Building a superpotential for the tanh-regularized Coulomb potential, one function at a time

In the continuum in three dimensions, H = −½∇² + V(r) in atomic units, with V(r) = −tanh(0.5r)/r. Bound the lowest level E with ℓ = 0 and with ℓ = 1 by factorizing H. Errors are relative to the binding energy.

Bounds are rounded outwards (lower ones down, upper ones up). Errors come from the printed numbers, unless stated otherwise.

For ℓ = 0 and any φ(r), let A = d/dr − 1/r + φ. On reduced radial functions H = ½A†A + L, where L = V + ½(φ′ + 2φ/r − φ²), so E ≥ inf L (Barta), as A†A ≥ 0. If the solution of Au = 0 has a finite norm and energy, it gives the upper bound ⟨L⟩. Maximizing inf L is a convex problem. Of 27 candidate terms, each step adds the one that does best and can be rounded and proved in interval arithmetic, with near ties going to the shorter formula. A few of the others, picked by rank, are compared with it, using unrounded and uncertified optima. The tables give each step's bounds, L at a few radii, and the time to round and prove the lower bound. Errors are measured from the middle of the node count's interval.

1. Alone, r/(25 + r²) leaves an error of 3.1%. Using r e^(−0.2r) instead would make it 1.5 times as large, and using r/√(4 + r²) instead would make it 2.6 times as large. With φ = 4.7r/(25 + r²), L = −tanh(0.5r)/r + 7.05/(25 + r²) − 15.745r²/(25 + r²)² ≥ −0.2191, tightest at r ≈ 3.8. Here u = r (25 + r²)^(−2.35).
2. Adding r e^(−0.04r²) removes 52% of the error. That gain would be 74% as large with r e^(−0.1r), 28% with a constant and 23% with 1/r. With φ = 6.4r/(25 + r²) − 0.0664r e^(−0.04r²), L = −tanh(0.5r)/r − 0.0996e^(−0.04r²) + 0.002656r²e^(−0.04r²) − 0.00220448r²e^(−0.08r²) + 9.6/(25 + r²) + 0.42496r²e^(−0.04r²)/(25 + r²) − 26.88r²/(25 + r²)² ≥ −0.2157, tightest at r ≈ 0 and 4.7. Here u = r (25 + r²)^(−3.2) exp(−0.83e^(−0.04r²)).
3. Adding r/√(4 + r²) removes 90% of the error. That gain would be 99.8% as large with r/(4 + r²), 90% with 1/(10 + r) and 70% with 1/r. With φ = 6.16r/(25 + r²) − 0.0776r e^(−0.04r²) + 0.0456r/√(4 + r²), φ′ = −6.16(5 + r)(r − 5)/(25 + r²)² + 0.003104(2r² − 25)e^(−0.04r²) + 0.1824/(4 + r²)^(3/2) and L ≥ −0.21285, tightest at r ≈ 0.98, 3.0 and 6.5.

A validated node count gives −0.2125229 < E < −0.2125228.
step | lower | error | upper | error | L(0.5) | L(1.7) | L(3.1) | L(4.9) | L(9) | time
1 | −0.2191 | 3.1% | −0.2109 | 0.76% | −0.2168 | −0.2122 | −0.2174 | −0.2146 | −0.1581 | 20 ms
2 | −0.2157 | 1.5% | −0.212457 | 0.031% | −0.2145 | −0.2099 | −0.2130 | −0.2157 | −0.1973 | 40 ms
3 | −0.21285 | 0.15% | −0.212495 | 0.013% | −0.21273 | −0.21271 | −0.21284 | −0.21226 | −0.20387 | 70 ms

Refitting without one term multiplies the final unrounded error by 51 (r/(25 + r²)), 18 (r e^(−0.04r²)) and 10 (r/√(4 + r²)).

For ℓ = 1, L = V + ½(φ′ + 4φ/r − φ²).

1. Alone, r/√(4 + r²) leaves an error of 3.9%. Using r/(25 + r²) instead would make it 2.5 times as large, and using r e^(−0.2r) instead would make it 2.5 times as large. With φ = 0.45r/√(4 + r²), L = −tanh(0.5r)/r + 1.125/√(4 + r²) − 0.10125r²/(4 + r²) − 0.225r²/(4 + r²)^(3/2) ≥ −0.1118, tightest at r ≈ 4.9. Here u = r² exp(−0.45√(4 + r²)).
2. Adding r/(100 + r²) removes 65% of the error. That gain would be 98% as large with r e^(−0.1r). With φ = 0.36r/√(4 + r²) + 1.81r/(100 + r²), L = −tanh(0.5r)/r + 0.9/√(4 + r²) − 0.0648r²/(4 + r²) + 4.525/(100 + r²) − 0.18r²/(4 + r²)^(3/2) − 0.6516r²/((100 + r²)√(4 + r²)) − 3.44805r²/(100 + r²)² ≥ −0.1091, tightest at r ≈ 3.8 and 9.5. Here u = r² (100 + r²)^(−0.905) exp(−0.36√(4 + r²)).
3. Adding r e^(−0.25r²) removes 75% of the error. That gain would be 43% as large with r/(25 + r²). With φ = 0.346r/√(4 + r²) + 1.995r/(100 + r²) − 0.027r e^(−0.25r²), φ′ = 1.384/(4 + r²)^(3/2) − 1.995(10 + r)(r − 10)/(100 + r²)² + 0.0135(r² − 2)e^(−0.25r²) and L ≥ −0.10801, tightest at r ≈ 4.3 and 9.2.

A validated node count gives −0.10764365 < E < −0.10764364.
step | lower | error | upper | error | L(2) | L(3.6) | L(5.7) | L(8.6) | L(10) | time
1 | −0.1118 | 3.9% | −0.10738 | 0.24% | −0.0734 | −0.1089 | −0.1113 | −0.1091 | −0.1082 | 10 ms
2 | −0.1091 | 1.4% | −0.107600 | 0.041% | −0.0934 | −0.1090 | −0.1082 | −0.1089 | −0.1090 | 30 ms
3 | −0.10801 | 0.34% | −0.1076409 | 0.0026% | −0.10786 | −0.10776 | −0.10756 | −0.10795 | −0.10791 | 70 ms

At step 3 the dual optimum (uncertified), the lowest-energy distribution that these terms can't rule out, puts probabilities 0.05, 0.56 and 0.39 at r ≈ 1.9, 4.3 and 9.2. Its ⟨r⟩ ≈ 6.09 and ⟨V⟩ ≈ −0.189 compare with the true 6.03 and −0.188.

These factorizations alone put the excitation energy between 0.10448 and 0.10521.